Two-dimensional He⁺ at 1 bohr from a hard wall, in an electric field of 0.15, odd in x: from a local energy fitted at a few configurations to a proof

An electron moves in the xz plane at distance r from a nucleus of charge 2 fixed at the origin. An electric field of 0.15 is parallel to z. A hard wall confines it to z ≥ −1. E is the lowest level that is odd in x. In atomic units
  H = −∇²/2 + V, with V = 3z/20 − 2/r.
A large variational calculation gives E ≈ −0.60444 (computed). The task is to prove a lower bound without a basis set.

The configurations are |z| ≤ r with z ≥ −1. The lowest state is unique and has no nodes beyond those that its symmetry forces, so it is χ times a function of r and z, where χ = x. As ∇²χ = 0, ∇²(χf) = χΔf, where Δf = ∇²f + 2∇χ·∇f/χ. Then
  |∇r|² = 1, |∇z|² = 1, ∇r·∇z = z/r, Δr = 3/r, Δz = 0.

The local energy of φ = χ exp(−S) is
  W = Hφ/φ = V + ΔS/2 − |∇S|²/2.
For any state ψ of this form, integration by parts gives ⟨ψ|H − W|ψ⟩ = ∫|∇ψ − ψ∇φ/φ|²/2 ≥ 0, so E ≥ inf W (Barta's inequality). Here S must be finite inside the region. It may have cusps, but no kink across a line, which would add a delta function to W. It is easy to choose the coefficients that maximize the lowest W on a sample of configurations, but that proves nothing, since the optimum tends to push W down wherever it is not sampled. So minimize W numerically to find a counterexample, a simple configuration where W is lower, add it to the sample, and optimize again. The coefficients are rounded one at a time, optimizing the rest again. Rounding can lower W a little. The final bound is a round number just below inf W, and its gap to E comes from the printed numbers. Where W can diverge, the constraint is that its leading coefficient is not negative. Limits are for ε → 0⁺.

Take S = αr + βz + γ ln(1 + z) + δ/(2 + r + z) + ηz²/(0.5 + r)², for which
  ∂S/∂r = α − 2ηz²/(0.5 + r)³ − δ/(2 + r + z)²,
  ∂S/∂z = β + γ/(1 + z) + 2ηz/(0.5 + r)² − δ/(2 + r + z)²,
  ΔS = 3α/r − γ/(1 + z)² + 2η/(0.5 + r)² − 14ηz²/(r(0.5 + r)³) + 6ηz²/(0.5 + r)⁴ − 3δ/(r(2 + r + z)²) + 4δ/(2 + r + z)³ + 4δz/(r(2 + r + z)³).
The last two terms of S were picked by scanning about 45 simple ones, with constants sized from the variational wave function. That scan already optimized S over all configurations, and proved E ≥ −0.71 with
  S = 1.3r + 0.37z − 0.67 ln(1 + z) − 0.7/(2 + r + z) − 0.15z²/(0.5 + r)².
Here the coefficients are found again from a sample, and the known optimum's gap to E sets how finely to round, and when to stop.

Begin with a sample of typical configurations, drawn at random from the variational wave function and moved to the nearest points of a coarse grid:
  r = 1, z = 0.5 (at 60° to +z): W ≈ −1.925 + 1.5α − 0.2222γ − 0.05248δ + 0.07407η − (0.7071α + 0.3536β + 0.2357γ − 0.08658δ + 0.05238η)² − (0.6124β + 0.4082γ − 0.04999δ + 0.2722η)²
  r = 0.2, z = 0 (at 90° to +z): W ≈ −10 + 7.5α − 0.5γ − 1.362δ + 2.041η − (0.7071α − 0.1461δ)² − (0.7071β + 0.7071γ − 0.1461δ)²
  r = 1.5, z = 0.5 (at 71° to +z): W ≈ −1.258 + α − 0.2222γ − 0.02083δ + 0.151η − (0.7071α + 0.2357β + 0.1571γ − 0.05893δ + 0.01473η)² − (0.6667β + 0.4444γ − 0.04167δ + 0.1667η)²
  r = 0.7, z = −0.2 (at 107° to +z): W ≈ −2.887 + 2.143α − 0.7813γ − 0.2514δ + 0.5208η − (0.7071α − 0.202β − 0.2525γ − 0.08081δ + 0.02338η)² − (0.6776β + 0.847γ − 0.1084δ − 0.1882η)²
  r = 0.7, z = 0.2 (at 73° to +z): W ≈ −2.8271 + 2.1429α − 0.34722γ − 0.14936δ + 0.52083η − (0.70711α + 0.20203β + 0.16836γ − 0.1081δ + 0.023383η)² − (0.67763β + 0.56469γ − 0.080574δ + 0.18823η)²
  r = 0.4, z = −0.2 (at 120° to +z): W ≈ −5.03 + 3.75α − 0.78125γ − 0.68088δ + 0.45725η − (0.70711α − 0.35355β − 0.44194γ − 0.073048δ + 0.096997η)² − (0.61237β + 0.76547γ − 0.12652δ − 0.30241η)²

Round 1. The best coefficients for the sample are about η = −1.8, δ = −2.6, γ = −6.2, β = 4.811 and α = 1.15, and the lowest W in it is then −0.225. That is above the computed E, so W must be lower somewhere else.
A counterexample is r = 1, z = ε − 1 (at the wall, along −z), where
  ε²W → −γ²/2 − γ/2.
With these coefficients that is −16, so W → −∞. Add it to the sample.

Round 2. The best coefficients for the sample are about η = 1.1, δ = −0.99, γ = −0.99, β = 0.277 and α = 1.57, and the lowest W in it is then −0.480. That is above the computed E, so W must be lower somewhere else.
A counterexample is r = 0.99, z = −0.99 (along −z), where
  W ≈ −2.169 + 1.515α − 5000γ − 0.3788δ − 1.048η − (0.7071α − 0.7071β − 70.71γ + 0.2116η)².
With these coefficients that is −113. Add it to the sample.

Round 3. The best coefficients for the sample are about η = 1.1, δ = −0.99, γ = −0.96, β = 0.253 and α = 1.563, and the lowest W in it is then −0.483. That is above the computed E, so W must be lower somewhere else.
A counterexample is r = 0.98, z = −0.98 (along −z), where
  W ≈ −2.1878 + 1.5306α − 1250γ − 0.38265δ − 1.0591η − (0.70711α − 0.70711β − 35.355γ + 0.21376η)².
With these coefficients that is −32.8. Add it to the sample.

Round 4. The best coefficients for the sample are about η = 1.1, δ = −0.98, γ = −0.93, β = 0.23 and α = 1.56, and the lowest W in it is then −0.487. That is above the computed E, so W must be lower somewhere else.
A counterexample is r = 0.96, z = −0.96 (along −z), where
  W ≈ −2.2273 + 1.5625α − 312.5γ − 0.39063δ − 1.0817η − (0.70711α − 0.70711β − 17.678γ + 0.21812η)².
With these coefficients that is −20.5. Add it to the sample.

Round 5. The best coefficients for the sample are about η = 1.1, δ = −0.96, γ = −0.85, β = 0.17 and α = 1.55, and the lowest W in it is then −0.494. That is above the computed E, so W must be lower somewhere else.
A counterexample is r = 0.9, z = −0.9 (along −z), where
  W ≈ −2.36 + 1.67α − 50γ − 0.417δ − 1.15η − (0.707α − 0.707β − 7.07γ + 0.232η)².
With these coefficients that is −10.6. Add it to the sample.

Round 6. The best coefficients for the sample are about η = 1.2, δ = −0.88, γ = −0.49, β = −0.116 and α = 1.55, and the lowest W in it is then −0.529. That is above the computed E, so W must be lower somewhere else.
A counterexample is r = 0.7, z = −0.7 (along −z), where
  W ≈ −2.96 + 2.14α − 5.56γ − 0.536δ − 1.43η − (0.707α − 0.707β − 2.36γ + 0.286η)².
With these coefficients that is −5.33. Add it to the sample.

Round 7. The best coefficients for the sample are about η = −0.19, δ = −0.29, γ = −0.66, β = 0.393 and α = 1.327, and the lowest W in it is then −0.697.
A counterexample is r = 0.3, z = 0 (at 90° to +z), where
  W ≈ −6.6667 + 5α − 0.5γ − 0.7808δ + 1.5625η − (0.70711α − 0.13367δ)² − (0.70711β + 0.70711γ − 0.13367δ)².
With these coefficients that is −0.749. Add it to the sample.

Round 8. The best coefficients for the sample are about η = −0.17, δ = −0.4, γ = −0.65, β = 0.38 and α = 1.317, and the lowest W in it is then −0.700.
A counterexample is r = 0.5, z = 0 (at 90° to +z), where
  W ≈ −4 + 3α − 0.5γ − 0.352δ + η − (0.7071α − 0.1131δ)² − (0.7071β + 0.7071γ − 0.1131δ)².
With these coefficients that is −0.728. Add it to the sample.

Round 9. The best coefficients for the sample are about η = −0.13, δ = −0.5, γ = −0.66, β = 0.4 and α = 1.3, and the lowest W in it is then −0.700.
A counterexample is r = 2, z = 2 (along +z), where
  W ≈ −0.7 + 0.75α − 0.05556γ − 0.002315δ − 0.4288η − (0.7071α + 0.7071β + 0.2357γ − 0.03928δ + 0.09051η)².
With these coefficients that is −0.743. Add it to the sample.

Round 10. The best coefficients for the sample are about η = −0.14, δ = −0.56, γ = −0.65, β = 0.366 and α = 1.302, and the lowest W in it is then −0.699.
A counterexample is r = 0.66, z = −0.66 (along −z), where
  W ≈ −3.129 + 2.273α − 4.325γ − 0.5682δ − 1.495η − (0.7071α − 0.7071β − 2.08γ + 0.299η)².
With these coefficients that is −0.719. Add it to the sample.

Round 11. The best coefficients for the sample are about η = −0.16, δ = −0.62, γ = −0.68, β = 0.384 and α = 1.3, and the lowest W in it is then −0.701.
No configuration is much lower now. With S = 1.3r + 0.384z − 0.68 ln(1 + z) − 0.62/(2 + r + z) − 0.16z²/(0.5 + r)², the inequality W ≥ −0.71, with its denominators cleared, was verified rigorously for all configurations by Bernstein subdivision. That proves E ≥ −0.71, which leaves a gap of 0.11 to the computed E. This bound is the same as the one that the scan had already proved. Without rounding, the lowest W in the sample could reach −0.699 (computed). So no coefficients can give more than about that, and the rest of the gap needs more terms.